Zero-point energy of ⁸⁰Se³²S⁺ from local energies

The ²Π state of ⁸⁰Se³²S⁺, not rotating and with electron spin ignored, is modelled in cm⁻¹ on the whole line by

H = −1.89 d²/dx² + V, V = 52700y² + 3000y⁴, y = 1 − e⁻ˣ < 1.

Here x = 1.6(r − 1.97) for a bond length r in Å, and the reduced mass 22.836 u gives the kinetic coefficient K = 1.89. V was fitted to B3LYP/def2-TZVPP energies from 1.79 to 2.23 Å (rms error 2 cm⁻¹ about its unrounded minimum) and made to keep a single well outside that range; the rounded numbers define H.

Enclose the lowest eigenvalue E₀, and test the spectroscopic formulas for ⁸⁰Se³²S⁺ against it. All claims are about this model, not about experiment.

Bounds, including any figure marked "at least", are rounded outwards (lower ones down, upper ones up). Slacks and percentages come from the printed numbers.

Expanding, V = 52700(x² − x³ + 0.6403x⁴ + …). Perturbation theory then gives levels Y₀₀ + ωₑ(v + ½) − ωₑxₑ(v + ½)², with ωₑ = 2√(1.89·52700) = 631.198859, ωₑxₑ = 1.728615 and Dunham's constant Y₀₀ = 0.040346.

A Morse curve D(y − η)² has levels (2v + 1)√(KD)(1 − η) − K(v + ½)². With D = 52720 and η = 0, V minus that curve is about −20y² + 3000y⁴, which is at least −0.034 (lowest at y = −0.058). So

E₀ ≥ √(1.89·52720) − 1.89/4 − 0.034 ≥ 315.152.

For A = d/dx + W(y), H = K A†A + U with U = V − KW² + K(1 − y)dW/dy, so E₀ ≥ min U. A linear W repeats the Morse comparison. A term wy² in W keeps U bounded below for |w| < √(3000/1.89) = 39.8. Take

W = −0.5 + 167.01y,
U ≈ 315.1764 − 16.52y² + 3000y⁴.

U has minima 315.1536 at y = −0.052 and 315.1536 at y = 0.052, so E₀ ≥ 315.153. That is no real gain over the Morse bound. It is still 0.054 under the best upper bound below, 315.2074130. In an uncertified grid solution the discarded K⟨A†A⟩ accounts for 2.7×10⁻⁵ cm⁻¹, and the rest is the mean of U above the bound.

From above, take φ = exp(−166.5x − 167e⁻ˣ). Integrating by parts, 334⟨yⁿ⁺¹⟩ = (1 − n)⟨yⁿ⟩ + n⟨yⁿ⁻¹⟩, so ⟨y⟩ = 0.002994, ⟨y²⟩ = 0.002994011976, ⟨y³⟩ = 8.964×10⁻⁶ and ⟨y⁴⟩ = 2.68386×10⁻⁵. The kinetic energy is 1.89·166.5/2, and

E₀ ≤ ⟨H⟩ ≈ 157.3425000 + 157.7844311 + 0.0805159, at most 315.207448.

The local energy Hφ/φ ≈ 315.158 − 10.21y² + 3000y⁴ has variance σ² = 0.053043. Also V ≥ 52800y² − 1, which puts E₁ above 942.4. Temple's inequality, E₀ ≥ ⟨H⟩ − σ²/(E₁ − ⟨H⟩), then lowers ⟨H⟩ by 0.053043/(942.4 − 315.207448) ≈ 0.0000846, to E₀ ≥ 315.207362.

Now multiply φ by a polynomial F(y). Any positive ψ gives Barta's bound E₀ ≥ min Hψ/ψ, which is the factorization with W = −ψ′/ψ; a linear program chooses F for it. Temple's bound uses the F of lowest energy (Ritz's). Each slack is the distance below 315.2074130, relative to the anharmonic shift |E₀ − ωₑ/2| = 0.392.

degree ≤ | Barta | slack | Temple | slack | Ritz (upper) | time
0 | 315.148 | 15% | 315.207362 | 0.013% | 315.207448 | 100 ms
2 | none better | – | 315.207391 | 0.0056% | 315.2074199 | 300 ms
4 | 315.153 | 14% | 315.2074126 | 0.00010% | 315.2074131 | 500 ms
6 | 315.2062 | 0.31% | 315.2074129 | 2.6×10⁻⁵% | 315.2074130 | 700 ms
8 | 315.207389 | 0.0061% | 315.2074129 | 2.6×10⁻⁵% | 315.2074130 | 2.3 s

Barta's certificate for degree ≤ 6 is F = 1 + 0.0001744y − 0.012916y² + 0.0004y³ − 1.193y⁴ − 0.86y⁵ + 1.07y⁶. Its local energy dips to 315.20629 at y = −0.105, 315.20629 at y = −0.007 and 315.20630 at y = 0.084, while φ has an rms width of 0.055 in y. Sturm's theorem shows that neither F nor (H − 315.2062)(Fφ)/φ has a root with y ≤ 1.

Barta's bound passes Temple's for φ alone at degree 8. For ⁸⁰Se³²S⁺ the best enclosure is 315.2074129 ≤ E₀ ≤ 315.2074130 cm⁻¹. Hence ωₑ/2 = 315.599 is too high by at least 0.39, ωₑ/2 − ωₑxₑ/4 = 315.1673 is too low by at least 0.040 and ωₑ/2 − ωₑxₑ/4 + Y₀₀ = 315.207622 is too high by at least 0.00020.

Gaps and ratios use the printed bounds unless stated. Intermediate decimals and uncertified values are each rounded from full precision. The final lower bound is the table's at degree 6, and the worked certificates are lower rungs.